Two-electron density-matrix bounds for the maleimide radical anion (C₄H₃NO₂⁻) with N–H3 at 1.5 Å, (9e, 8o)

The model geometry is planar C2v, with these bond lengths in Å: C1–O1, C4–O2 1.25; C1–C2, C3–C4 1.42; C1–N, C4–N 1.39; C2–C3 1.38; C2–H1, C3–H2 1.08; N–H3 1.01. Angles: C4–N–C1 112°, O1–C1–N 123°, H1–C2–C1 124°. From there N–H3 is set to 1.5 Å, the pieces moving rigidly. H is the Coulomb Hamiltonian of 9 electrons in the 8 natural orbitals of a ²A₂ CASSCF/6-31G solution, with 21 inner orbitals (11 a₁, 1 b₁, 9 b₂) kept full. This finite model is defined by its integrals in double precision, and its lower bounds say nothing about the continuum.

Orbitals (C2v labels; main atomic weights):
1 (b₁): π(C2–C3); C2/C3 2p 82%, N 2p 15%
2 (a₂): π(C–O); O 2p 56%, C1/C4 2p 41%
3 (b₁): mixed π; O 2p 79%, C1/C4 2p 10%
4 (a₁): σ(N–H3); N 2p 46%, H3 1s 42%
5 (a₂): mixed π; C2/C3 2p 48%, O 2p 31%
6 (a₁): σ*(N–H3); H3 1s 57%, N 2p 32%
7 (b₁): π*(C–O, C–C, C–N); C1/C4 2p 53%, O 2p 18%, non-valence 11%
8 (a₂): π*(C–O, C–C); C2/C3 2p 40%, C1/C4 2p 36%, non-valence 11%

The determinant Φ with occupations |22221000⟩ and unpaired spins up lies at −357.1321 hartree. E is H's lowest doublet eigenvalue, in millihartree (mEh) from there, and −E will be called the correlation energy. How closely does each positivity condition bound E, and what does it forbid?

Energy bounds are rounded outwards (lower ones down, upper ones up). The gaps and percentages that follow come from the printed numbers, and are rounded down where marked ≥.

⟨H⟩ is linear in the one- and two-electron density matrices (the moments), so its minimum under conditions that every state obeys is a lower bound, here certified in interval arithmetic. The minimizing moments are called the optimum. With annihilators a, occupations n = a†a and their total N, ⟨B†B⟩ ≥ 0 for any linear combination B of monomials aa (D), a†a† (Q) or a†a (G). For aaa (T1) or a†aa (T2), the three-electron terms cancel in ⟨B†B + BB†⟩ ≥ 0. With S_z = S = 1/2, the sum rules are ⟨X(N↑ − 5)⟩ = ⟨X(N↓ − 4)⟩ = ⟨XS₊⟩ = 0 for X = 1 or a†a. They fix 10 ↑↑, 20 ↑↓ and 6 ↓↓ electron pairs, and 3, 12 and 6 hole pairs. The 840 distinct moments fill blocks of these sizes.
operators | A₁ | A₂ | B₁ | B₂
D, Q, ΔS_z = 0 | 22 | 12 | 12 | 18
D, Q, ΔS_z = ±1 | 7 | 6 | 6 | 9
G, ΔS_z = 0 | 44 | 24 | 24 | 36
G, ΔS_z = ±1 | 22 | 12 | 12 | 18
T1, ΔS_z = ±1/2 | 50 | 60 | 60 | 54
T1, ΔS_z = ±3/2 | 12 | 13 | 13 | 18
T2, ΔS_z = ±1/2 | 166 | 204 | 204 | 162
T2, ΔS_z = ±3/2 | 50 | 60 | 60 | 54

H couples Φ by V = 185 mEh to a function with occupations |22201200⟩ that lies Δ = 836 above it, so those two alone reach about Δ/2 − √(V² + Δ²/4) = −39. Full CI (602 ²A₂ functions) gives a state Ψ with the leading weights |22221000⟩ 0.902, |22201200⟩ 0.039, |22121010⟩ 0.0083, |21121011⟩ 0.0083, |21122010⟩ 0.0055, |22021020⟩ 0.0048 and occupations 1.984, 1.967, 1.950, 1.915, 1.012, 0.085, 0.047, 0.041. Ψ proves E ≤ −97.3627 and is numerically exact, so a lower bound's gap to that is its own slack. Among cheaper upper bounds, CISD (75 functions) gives −91.4, CISDT (253 functions) gives −93.3 and CISDTQ (469 functions) gives −97.240, with excitations counted by orbital occupations.

In the ladder, Pauli caps each spin orbital at one electron. An eigenvalue is the least value of a condition's mean square over B with coefficients of norm 1, and the last column has those below −10⁻⁵ of the next two conditions, at each optimum.
conditions | E ≥ | gap | gap over −E | seconds | eigenvalues
D | −3906 | 3808.6373 | 3912% | 0.3 | Q −3.5, G −16
D+Pauli | −2777 | 2679.6373 | 2752% | 0.3 | Q −1.0, G −6.0
DQ | −345 | 247.6373 | 254% | 0.3 | G −1.8, T1 −0.40
DG | −117.5 | 20.1373 | 21% | 0.5 | Q −0.037, T1 −0.041
DQG | −106.76 | 9.3973 | 9.7% | 0.5 | T1 −0.0097, T2 −0.020
DQG+T1 | −99.92 | 2.5573 | 2.6% | 0.9 | T2 −0.011
DQG+T2 | −97.4968 | 0.1341 | 0.14% | 6.2 | T1 −0.00004
DQG+T1+T2 | −97.4882 | 0.1255 | 0.13% | 7.1 | –

D alone lets orbital 3 [mixed π] hold 4.31 electrons, and Pauli closes 30% of the D gap.

The D+Pauli optimum violates Q, for example on orbital 4 [σ(N–H3)]. For B = a†₄↑a†₄↓, B†B = (1−n₄↑)(1−n₄↓) = 1 − n₄↑ − n₄↓ + n₄↑n₄↓ has the mean 0.042 in Ψ, but −1.000 in that optimum. In all, Q closes 91% of the D+Pauli gap. Imposing this inequality alone gives E ≥ −2504, or 11% of the gain from Q.

The DQ optimum violates G, for example on orbitals 1 [π(C2–C3)], 4 [σ(N–H3)] and 6 [σ*(N–H3)]. Take B₁ = a†₁↓a₄↑ and B₂ = a†₁↓a₆↑.
rounded mean of | Ψ | DQ
B₁†B₁ = (1−n₁↓)n₄↑ = n₄↑ − n₁↓n₄↑ | 0.008 | −0.044
B₂†B₂ = (1−n₁↓)n₆↑ = n₆↑ − n₁↓n₆↑ | 0.001 | −0.142
B₁†B₂ = (1 − n₁↓)a†₄↑a₆↑ | 0.000 | −0.457
The last column's −0.142 for B₂ is already impossible, and the cross term makes it worse. For B = B₁ + B₂, ⟨B†B⟩ = −0.044 − 0.142 − 2×0.457 = −1.100, against 0.009 in Ψ. In all, G closes 96% of the DQ gap. Imposing this 2×2 block alone gives E ≥ −339, or 2.5% of the gain from G. All of G on these 3 orbitals gives E ≥ −281.3, or 27% of that gain.

The DG optimum violates Q, for example on orbitals 1 [π(C2–C3)] and 3, 5 [mixed π]. Take B₁ = a†₃↓a†₅↑ and B₂ = a†₁↓a†₅↑.
rounded mean of | Ψ | DG
B₁†B₁ = (1−n₃↓)(1−n₅↑) = 1 − n₃↓ − n₅↑ + n₃↓n₅↑ | 0.008 | 0.005
B₂†B₂ = (1−n₁↓)(1−n₅↑) = 1 − n₁↓ − n₅↑ + n₁↓n₅↑ | 0.001 | 0.004
B₁†B₂ = −(1 − n₅↑)a†₁↓a₃↓ | −0.001 | 0.019
In the last column the cross term's size exceeds the Cauchy–Schwarz limit √(0.005×0.004) = 0.004. For B = B₁ − B₂, ⟨B†B⟩ = 0.005 + 0.004 − 2×0.019 = −0.029, against 0.011 in Ψ. In all, Q closes 53% of the DG gap. Imposing this 2×2 block alone gives E ≥ −117.32, or 1.7% of the gain from Q. All of Q on these 3 orbitals gives E ≥ −117.19, or 2.9% of that gain.

The DQG optimum violates T1, for example on orbitals 4 [σ(N–H3)] and 6 [σ*(N–H3)]. For B = a₆↓a₆↑a₄↓ (braces are anticommutators), {B†, B} = n₄↓n₆↑n₆↓ + (1−n₄↓)(1−n₆↑)(1−n₆↓) = 1 − n₄↓ − n₆↑ − n₆↓ + n₄↓n₆↑ + n₄↓n₆↓ + n₆↑n₆↓ has the rounded mean 0.000 in Ψ, but −0.004 in that optimum. In all, T1 closes 73% of the DQG gap. Imposing this inequality alone gives E ≥ −106.42, or 5.0% of the gain from T1. All of T1 on these 2 orbitals gives E ≥ −106.34, or 6.1% of that gain.

The DQG optimum violates T2, for example on orbitals 4 [σ(N–H3)], 6 [σ*(N–H3)] and 8 [π*(C–O, C–C)]. Take B₁ = a†₈↑a₄↓a₄↑ and B₂ = a†₈↑a₆↓a₆↑.
rounded mean of | Ψ | DQG
{B₁†, B₁} = n₄↑n₄↓(1−n₈↑) + (1−n₄↑)(1−n₄↓)n₈↑ = n₈↑ + n₄↑n₄↓ − n₄↑n₈↑ − n₄↓n₈↑ | 0.931 | 0.944
{B₂†, B₂} = n₆↑n₆↓(1−n₈↑) + (1−n₆↑)(1−n₆↓)n₈↑ | 0.067 | 0.037
{B₁†, B₂} = [(1−n₈↑) + n₈↑]a†₄↑a†₄↓a₆↓a₆↑ = a†₄↑a†₄↓a₆↓a₆↑ | −0.199 | −0.197
In the last column the cross term's size exceeds the Cauchy–Schwarz limit √(0.944×0.037) = 0.187. For B = B₁ + 5B₂, ⟨B†B + BB†⟩ = 0.944 + 25×0.037 − 10×0.197 = −0.101, against 0.616 in Ψ. In all, T2 closes 99% of the DQG gap. Imposing this 2×2 block alone gains next to nothing. All of T2 on these 3 orbitals gains next to nothing.

The DQG+T1 optimum violates T2, for example on orbitals 4 [σ(N–H3)], 5 [mixed π] and 6 [σ*(N–H3)]. For B = a†₅↑a₆↑a₄↑, {B†, B} = n₄↑(1−n₅↑)n₆↑ + (1−n₄↑)n₅↑(1−n₆↑) = n₅↑ − n₄↑n₅↑ + n₄↑n₆↑ − n₅↑n₆↑ has the mean 0.0001 in Ψ, but −0.0008 in that optimum. In all, T2 closes 95% of the DQG+T1 gap. Imposing this inequality alone gains next to nothing. All of T2 on these 3 orbitals gives E ≥ −99.88, or 1.6% of the gain from T2.

The optima's moments, here and above, are uncertified. In this selection, n with no arrow counts both spins, and S is an orbital's spin.
rounded mean of | Ψ | DQG+T1+T2 | DQG+T1 | DQG | DQ
n₁ | 1.984 | 1.983 | 1.980 | 1.966 | 1.405
n₂ | 1.967 | 1.967 | 1.966 | 1.964 | 1.349
n₃ | 1.950 | 1.949 | 1.945 | 1.941 | 1.260
n₄ | 1.915 | 1.915 | 1.913 | 1.911 | 1.394
n₅ | 1.012 | 1.012 | 1.014 | 1.013 | 1.101
n₆ | 0.085 | 0.085 | 0.091 | 0.110 | 0.956
n₇ | 0.047 | 0.047 | 0.049 | 0.050 | 0.756
n₈ | 0.041 | 0.041 | 0.042 | 0.044 | 0.779
a†₆↑a†₆↓a₄↓a₄↑ | −0.199 | −0.199 | −0.199 | −0.197 | −0.023
a†₇↑a†₇↓a₃↓a₃↑ | −0.071 | −0.071 | −0.072 | −0.071 | −0.147
a†₇↑a†₇↓a₂↓a₂↑ | −0.051 | −0.051 | −0.055 | −0.062 | 0.113
S₂·S₃ | −0.011 | −0.011 | −0.010 | −0.010 | 0.369
S₇·S₈ | −0.009 | −0.009 | −0.007 | −0.006 | 0.287

So −97.4882 ≤ E ≤ −97.3627. CISD provably holds at least 91.4/106.76 ≥ 85.6% of the correlation energy by DQG, and 91.4/97.4882 ≥ 93.7% by DQG+T1+T2.